Is AlNC linear or bent?

Let ρ be the departure of the Al–N–C angle of AlNC from 180°, in radians, and model the bend as motion in a whole plane with radius ρ. In cm⁻¹,

H = −3.45∇² + V, V = 669ρ² + 209ρ⁴.

V was fitted to CCSD(T)/def2-TZVPP energies along a relaxed scan to ρ = 1.4 (rms error 3 cm⁻¹), and K = 3.45 comes from the mass-weighted length of that path's inner part; the rounded numbers define H. Its levels E(n, ℓ) have n radial nodes and angular momentum ℓ. Bound γ = 1 − 4[E(0,1) − E(0,0)]/[E(1,0) − E(0,0)], which is −1 for a harmonic linear molecule and +1 for a rigidly bent one. All claims are about this model, not about experiment.

Bounds, including derived ones, are rounded outwards (lower ones down, upper ones up). Slacks come from the printed numbers.

V is lowest at 180°, with harmonic quantum 2√(3.45·669) = 96.08. Put t = ρ². The uncertainty relation in sector ℓ is ⟨−∇²⟩⟨t⟩ ≥ (ℓ + 1)², so a line under V(t) gives a bound. V exceeds its tangent at t = b by 209(t − b)². For ℓ = 0, b = 0.07 gives −1.02 + 2√(3.45·698.26), so E(0,0) ≥ 97.1. For ℓ = 1, b = 0.1 gives −2.09 + 4√(3.45·710.8), so E(0,1) ≥ 195.9. For ℓ = 2, b = 0.2 gives −8.36 + 6√(3.45·752.6), so E(0,2) ≥ 297.3.

From above, the radial function ρ^p exp(−kt) has ⟨tʲ⟩ = (p + 1)…(p + j)/(2k)ʲ and kinetic energy 2Kk(1 + ℓ²/p), or 2Kk at ℓ = 0. For ℓ = 0, p = 0 and k = 7.26 give kinetic energy 50.09400 and ⟨V⟩ = 46.07438 + 1.98264, so E(0,0) ≤ 98.1511. For ℓ = 1, p = 1 and k = 7.39 give kinetic energy 101.9820 and ⟨V⟩ = 90.5277 + 5.7405, so E(0,1) ≤ 198.251. For ℓ = 2, p = 2 and k = 7.52 give kinetic energy 155.6640 and ⟨V⟩ = 133.4441 + 11.0875, so E(0,2) ≤ 300.196.

Barta's bound, the least local energy Hψ/ψ of a nodeless radial function, can follow the shape of V. The function exp(−10.8407t)(1 + 0.287t)^13 has local energy

(98.1139 + 57.3112t − 5.19102t² + 41.4859t³ + 17.2151t⁴)/(1 + 0.287t)²,

which dips to 98.1139 at t = 0 and 98.1130 at t = 0.15. The table gives its minimum, checked by Sturm's theorem, and each bound's slack, which is its distance to the opposite bound in the last row of the final table, relative to the zero-point energy 98.14.

ℓ | Barta's function | bound | slack | slack of the tangent | slack from above
0 | exp(−10.8407t)(1 + 0.287t)^13 | 98.113 | 0.029% | 1.1% | 0.0097%
1 | ρ exp(−13.1305t)(1 + 0.175t)^34 | 198.180 | 0.046% | 2.4% | 0.027%
2 | ρ² exp(−13.427t)(1 + 0.167t)^37 | 300.067 | 0.083% | 2.9% | 0.048%

E(1,0) has a node, so Barta's bound does not reach it. Write V = −16.3856 + 786.04ρ² + 209(ρ² − 0.28)², and replace the square of R = ρ² − 0.28 by RPR ≤ R², where P projects on N states of the oscillator in front, as Bazley and Fox do. That lowers every level and leaves a finite matrix. With Ritz values from above, in N + 1 states:

N | E(0,0) | E(0,1) | E(0,2) | E(1,0) | γ | time
1 | [97.27, 98.15] | [196.4, 198.3] | [297.4, 300.2] | [297.0, 302.2] | [−1.04, −0.91] | 10 ms
2 | [98.1402, 98.1417] | [198.2234, 198.2247] | [300.1471, 300.1491] | [298.4, 302.2] | [−1.000, −0.961] | 10 ms
3 | [98.14143, 98.14161] | [198.22401, 198.22467] | [300.1475, 300.1490] | [302.0382, 302.0412] | [−0.963412, −0.963364] | 10 ms
4 | [98.141603, 98.141604] | [198.22465, 198.22466] | [300.14889, 300.14891] | [302.0387, 302.0410] | [−0.963404, −0.963380] | 10 ms
5 | [98.141603, 98.141604] | [198.22465, 198.22466] | [300.14890, 300.14891] | [302.04092, 302.04094] | [−0.963382, −0.963381] | 10 ms

So in this model AlNC is close to the linear limit. E(1,0) − E(0,2), which is zero for an oscillator, lies in [1.8920, 1.8921]; first order in 209ρ⁴ gives 2·209·3.45/669 = 2.16.

Gaps and ratios use the printed bounds unless stated. Intermediate decimals and uncertified values are each rounded from full precision. The verdict uses the row N = 5.